A bulk donor with Weyl spin–orbit coupling

In effective atomic units, H = ½p² + 1.5σ·p − 1/r, with Pauli matrices σ. Enclose E, the lowest level with total angular momentum J = 5/2, in the 3D continuum.

Bounds, including intermediate ones, are rounded outwards (lower ones down, upper ones up), and each ε up to which W ≥ 0 is proved is rounded down. Gaps and percentages come from the printed numbers.

Without the attraction, H₀ has the lowest band ½p² − √((1.5p_x)² + (1.5p_y)² + (1.5p_z)²). Its minimum is at |p| = 1.5, where the energy is E₀ = −1.5²/2 = −1.125.

Absorbing the coupling into a matrix gauge field costs at most (2.25 + 2.25 + 2.25)/2, so the diamagnetic inequality gives E ≥ −0.5 − 3.375 = −3.875. Giving 0.09p² to the attraction puts its lowest level in this sector, n = 3, at −(1/18)/0.18. Then the band of H₀ − 0.09p² starts at −1.5²/1.64 = −225/164. Together, E ≥ −1.6806. From above, the trial function r² e^(−λr) with nℓ = 3d has ⟨H⟩ = 0.5λ² − (1/3)λ, and λ = 0.33 gives E ≤ −0.0555.

To prove E ≥ ε, show that H − ε has no negative eigenvalue. For a share t of the kinetic energy, write H − ε = [t(p² + λ²)/2 − 1/r] + W. The bracket is diagonal in the Sturmians, which are Coulomb functions with the common exponent λ and ⟨1/r⟩ = 1, here times i^ℓ. Its entries are tλn − 1, with n = radial nodes + ℓ + 1, so only the first few are negative. If W ≥ 0, then W ≥ WP(PWP)⁻¹PW for any projector P (Aronszajn), and with P on a few Sturmians that leaves a finite matrix. For one function φ, with w = ⟨s, Wφ⟩ on each Sturmian s, the determinant changes sign, so that one negative eigenvalue is lifted, if ⟨φ, Wφ⟩ + Σw²/(tλn − 1) < 0. Sturmians left out of a table have w = 0.

Take t = 0.161, λ = 1.8 and ε = −1.602. Then the band of H₀ − 0.0805p² starts at −1.5²/1.678 ≥ −1.34089. That is at least ε + tλ²/2 = −1.34118, so W ≥ 0. For the single Sturmian φ with nℓ = 3d,
  Wφ = [4.5306/r − 0.018 + 1.5σ·p]φ.
The table has each operator's element between s and φ at λ = 1. By scaling, w is their sum with the weights −0.018/1.8 = −0.01 and 1.5, plus 4.5306 for s = φ.
s (nℓ) | overlap | σ·p | w | tλn − 1 | w²/(tλn − 1)
3d | 3 | 0 | 4.501 | −0.1306 | −155.1
4d | −√6/2 | 0 | 0.01225 | 0.1592 | 9.4e-4
4f | 0 | −√42/2 | −4.861 | 0.1592 | 148.4
The last column and ⟨φ, Wφ⟩ = 4.501 add up to −2.2 < 0. That lifts the bracket's only negative entry, so E ≥ −1.602.

A mixture φ = Σ c·s does better, at t = 0.15, λ = 1.8 and ε = −1.574. Then the band of H₀ − 0.075p² starts at −1.5²/1.7 = −45/34. That covers ε + tλ²/2 = −1.331. With ⟨X⟩ for ⟨s, Xφ⟩ at λ = 1.8,
  w = ⟨s, Wφ⟩ = 1.53·n·c − 0.046⟨1⟩ + 1.5⟨σ·p⟩.
s (nℓ) | c | ⟨1⟩ | ⟨σ·p⟩ | w | tλn − 1 | w²/(tλn − 1)
3d | 4 | 6.6667 | −9.7211 | 3.4717 | −0.19 | −63.435
4d | 0 | −2.7217 | 0 | 0.12520 | 0.08 | 0.19594
4f | 3 | 6.66667 | −12.9615 | −1.3889 | 0.08 | 24.113
5d | 0 | 0 | 2.1213 | 3.1820 | 0.35 | 28.929
5f | 0 | −2.3570 | 0 | 0.10842 | 0.35 | 0.0336
Here Σ cw = 9.720 and the last column sums to −10.16. Their total is negative, so E ≥ −1.574.

Now P takes all Sturmians with n ≤ N. The upper bound is Rayleigh–Ritz's in the same shells, with its own λ, and both are checked in interval arithmetic.
N | functions | λ | t | lower | upper | gap/binding | seconds, given λ
3 | 1 | 1.8 | 0.161 | −1.61 | 0.0 | 4.1 | 0.008
4 | 3 | 1.8 | 0.15 | −1.573 | −1.437 | 0.34 | 0.007
5 | 5 | 1.8 | 0.143 | −1.546 | −1.479 | 0.17 | 0.009
7 | 9 | 1.8 | 0.137 | −1.5271 | −1.5150 | 0.030 | 0.009
9 | 13 | 1.8 | 0.136 | −1.52293 | −1.5209 | 0.0051 | 0.009
12 | 19 | 1.8 | 0.135 | −1.522161 | −1.522040 | 3.0e-4 | 0.01
16 | 27 | 1.8 | 0.1358 | −1.52210936 | −1.5221070 | 5.9e-6 | 0.01
22 | 39 | 1.8 | 0.13 | −1.5221084489 | −1.5221084424 | 1.6e-8 | 0.009
The binding energy obeys 0.3971084424 ≤ E₀ − E ≤ 0.3971084489, and relative gaps use its lower end. The earlier lower bounds fall short of the best upper one by 593% (diamagnetic inequality), 40% (shared kinetic energy), 20% (one-function projection) and 13% (mixture).

Perturbation theory from −1/18 adds −7.875 (ℓ = 3) at second order. Its total, −7.93, is below the best lower bound by 1610% of the binding energy.

At N = 12 and λ = 1.8, a small t leaves more Sturmians with tλn < 1, and a large t makes W ≥ 0 fail sooner:
t | 1/(tλ) | W ≥ 0 is proved up to ε = | lower
0.01 | 55.6 | −1.1526 | none found
0.03 | 18.5 | −1.2084 | none found
0.07 | 7.94 | −1.3231 | −1.52270
0.135 | 4.12 | −1.5193 | −1.522161
0.27 | 2.06 | −1.9785 | −1.979

The best Ritz function's moments (uncertified), with the first trial's in brackets, are ⟨1/r⟩ ≈ 0.477 (0.110), ⟨r⟩ ≈ 2.32 (10.6) and ⟨σ·p⟩ ≈ −1.71 (0). The weights of ℓ = 2 and 3 are 0.5117 and 0.4883.

Other levels, bounded the same way:
sector | level | lower | upper | level − E ≥ | ≤
J = 1/2 | 1 | −2.28215 | −2.28214 | −0.76005 | −0.76003
J = 3/2 | 1 | −1.70609 | −1.70605 | −0.18399 | −0.18394

The sector's lowest level of H + gσ·p is concave in g, and its slope is the mean ⟨σ·p⟩. So the chords between lower bounds at ±g and E ≤ −1.5221084424 enclose that mean.
g | lower at g | lower at −g | mean ≥ | ≤
0.4 | −2.2848322350 | −0.9156398960 | −1.91 | −1.51
0.04 | −1.5913382011 | −1.4544414470 | −1.731 | −1.691
0.005 | −1.5306766912 | −1.5135646246 | −1.7137 | −1.7087